Ground-space overlaps and the gap of a 5-state chain with a matrix-product ground state

On an infinite chain with the states |0⟩, |1⟩, |2⟩, |3⟩, |4⟩, Ω has amplitudes ⋯A(s₁)A(s₂)⋯, where
A(0) = [[0,1,0], [0,0,−1], [1,0,0]]
A(1) = [[0,1,0], [0,0,1], [−1,0,0]]
A(2) = [[1,0,0], [0,−2,0], [0,0,−1]]
A(3) = [[0,0,2], [−1,0,0], [0,1,0]]
A(4) = [[0,0,1], [2,0,0], [0,1,0]]
In H = Σhᵢ, each h projects 2 adjacent sites on the kernel of their density matrix in Ω. Bound the bulk gap Δ.

All bounds are rounded outwards (lower ones down, upper ones up). Percentages come from the printed bounds.

The entries of A(s₁)A(s₂) give the 2-site states that occur in Ω:
(1,1): −|03⟩ + 2|04⟩ − |13⟩ + 2|14⟩ + |22⟩ + 2|30⟩ − 2|31⟩ + |40⟩ − |41⟩
(1,2): −2|02⟩ − 2|12⟩ + |20⟩ + |21⟩ + 2|33⟩ + 2|34⟩ + |43⟩ + |44⟩
(1,3): −|00⟩ + |01⟩ − |10⟩ + |11⟩ + 2|23⟩ + |24⟩ − 2|32⟩ − |42⟩
(2,1): −|00⟩ + |01⟩ + |10⟩ − |11⟩ + 2|23⟩ − 4|24⟩ − |32⟩ + 2|42⟩
(2,2): −|03⟩ − |04⟩ + |13⟩ + |14⟩ + 4|22⟩ − |30⟩ − |31⟩ + 2|40⟩ + 2|41⟩
(2,3): |02⟩ − |12⟩ + 2|20⟩ − 2|21⟩ − 2|33⟩ − |34⟩ + 4|43⟩ + 2|44⟩
(3,1): |02⟩ − |12⟩ − |20⟩ + |21⟩ − |33⟩ + 2|34⟩ − |43⟩ + 2|44⟩
(3,2): |00⟩ + |01⟩ − |10⟩ − |11⟩ − |23⟩ − |24⟩ − 2|32⟩ − 2|42⟩
(3,3): 2|03⟩ + |04⟩ − 2|13⟩ − |14⟩ + |22⟩ − |30⟩ + |31⟩ − |40⟩ + |41⟩
They span 9 of 25 dimensions. Products of length 2 span all 3×3 matrices and 3 sites have exactly 9 zero-energy states. So on any longer stretch those differ only by their end indices, and Ω is the infinite chain's only one.

Lower bounds. Let εₘ be the least nonzero level of m consecutive terms with open ends. Terms more than 1 apart commute, so their products are ≥ 0, and ‖h‖ ≤ 1. Squaring the block and adding its translates, as Knabe did, then gives Δ ≥ (mεₘ − 1)/(m − 1), which no length below makes positive. A semidefinite program also finds a γ for which H² − γH splits into positive m-term pieces and positive distant products, so Δ ≥ γ.
m | largest matrix | εₘ ≥ | unknowns in the program | γ | seconds
2 | 42 | 0.1578 | 51 | fails (≈ −0.31) | 0.07
3 | 209 | 0.1942 | 2301 | 0.183 | 5

The transfer map E(X) = ΣA(s)XA(s)ᵀ is [[1,2,5], [5,4,2], [2,2,1]] on X₁₁,X₂₂,X₃₃ and [[−2,0,0], [1,2,−2], [0,3,−1]] on X₁₂,X₂₃,X₃₁ (likewise transposed). From (x + 2)²(x + 1)²(x − 8)(x² − x + 4)² = 0 its top eigenvalue is λ = 8, with left eigenvector L = diag(1, 1, 1) and right R = diag(8, 13, 6). The next in modulus is 2.00e^(±0.42πi), so the correlation length is 0.721.

Inner products of n-site ground states are entries of Eⁿ, here block by block:
E²: [[21,20,14], [29,30,35], [14,14,15]]; [[4,0,0], [0,−2,−2], [3,3,−5]]
E³: [[149,150,159], [249,248,240], [114,114,113]]; [[−8,0,0], [−2,−10,6], [−3,−9,−1]]
They fix δ = ‖G_XY G_YZ − G_XYZ‖, where G projects on the zero-energy states of adjacent stretches X, Y, Z. Following Fannes, Nachtergaele and Werner, cover the chain by blocks XY of m terms, s = |X| = |Z| sites apart. Each is at least εₘ(1 − G), and those projectors add up to an operator with gap at least 1 − 2δ. Averaging over the s placements gives Δ ≥ (s/m)εₘ(1 − 2δ):
2+1+2 sites: δ ≤ 0.694, no bound
2+2+2 sites: δ ≤ 0.132, Δ ≥ (2/3)·0.1942·0.736 ≥ 0.0952
Nachtergaele's martingale method instead sorts an excitation by the leftmost site Z at which it leaves the ground space. If YZ has n sites and m terms, X is infinite and δ√n < 1, then Δ ≥ εₘ(1 − δ√n)²/m:
∞+2+1 sites: δ ≤ 0.152, δ√3 ≤ 0.264, Δ ≥ 0.1578·0.736²/2 ≥ 0.0427
∞+3+1 sites: δ ≤ 0.0384, δ√4 ≤ 0.077, Δ ≥ 0.1942·0.923²/3 ≥ 0.0551

One site has density matrix [[27,−1,0,0,0], [−1,27,0,0,0], [0,0,66,0,0], [0,0,0,45,9], [0,0,0,9,51]]/216. A single mode Σₓe^(ikx)(Oₓ − ⟨O⟩)Ω is orthogonal to Ω, so Δ is at most its energy f/S, where f and S are the Fourier sums over all x of ⟨O₀†HOₓ⟩ and of the connected Cₓ = ⟨O₀†Oₓ⟩. Cₓ and S come from unrounded values. The 9 best distinct bounds from the |s⟩⟨t| (all of these have ⟨O⟩ = 0), with k the best multiple of π/2 or π/3 for each O:
O | C₀, C₁, C₂ | f | k | S | Δ ≤
|2⟩⟨0| | 1/8, −11/864, −1/768 | 0.1235 − 0.009379 cos k | π | 0.1496 | 0.889
|2⟩⟨1| | 1/8, −11/864, 43/6912 | 0.1235 − 0.006597 cos k | π | 0.1675 | 0.777
|2⟩⟨3| | 5/24, −7/864, −1/216 | 0.210 + 0.00388 cos k | π | 113/513 | 0.936
|2⟩⟨4| | 17/72, −11/432, 5/864 | 0.2193 − 0.02183 cos k | π | 0.3058 | 0.789
|3⟩⟨0| | 1/8, −5/576, −0.00875 | 0.13043 − 0.018836 cos k | π/2 | 0.14377 | 0.908
|3⟩⟨1| | 1/8, −1/192, 17/13824 | 0.1304 − 0.002338 cos k | π | 577/4104 | 0.945
|3⟩⟨2| | 11/36, −7/864, −1/216 | 0.3369 + 0.03045 cos k | π | 0.3175 | 0.966
|4⟩⟨1| | 1/8, 1/432, −3/256 | 0.141 + 0.00949 cos k | π/2 | 0.150 | 0.940
|4⟩⟨2| | 11/36, −11/432, 5/864 | 0.305 − 0.00717 cos k | π | 385/1026 | 0.832
Optimizing a plane wave of one tensor that replaces the A's on 1, 2, 3 sites (36, 180, 900 parameters, 7 s) gives Δ ≤ 0.247, 0.220, 0.219 at k = 3π/8, 17π/48, 17π/48.

So 0.183 ≤ Δ ≤ 0.219, a width of 16% of the upper bound. Overlapping blocks reach 43% of the upper bound, and the martingale method 25%.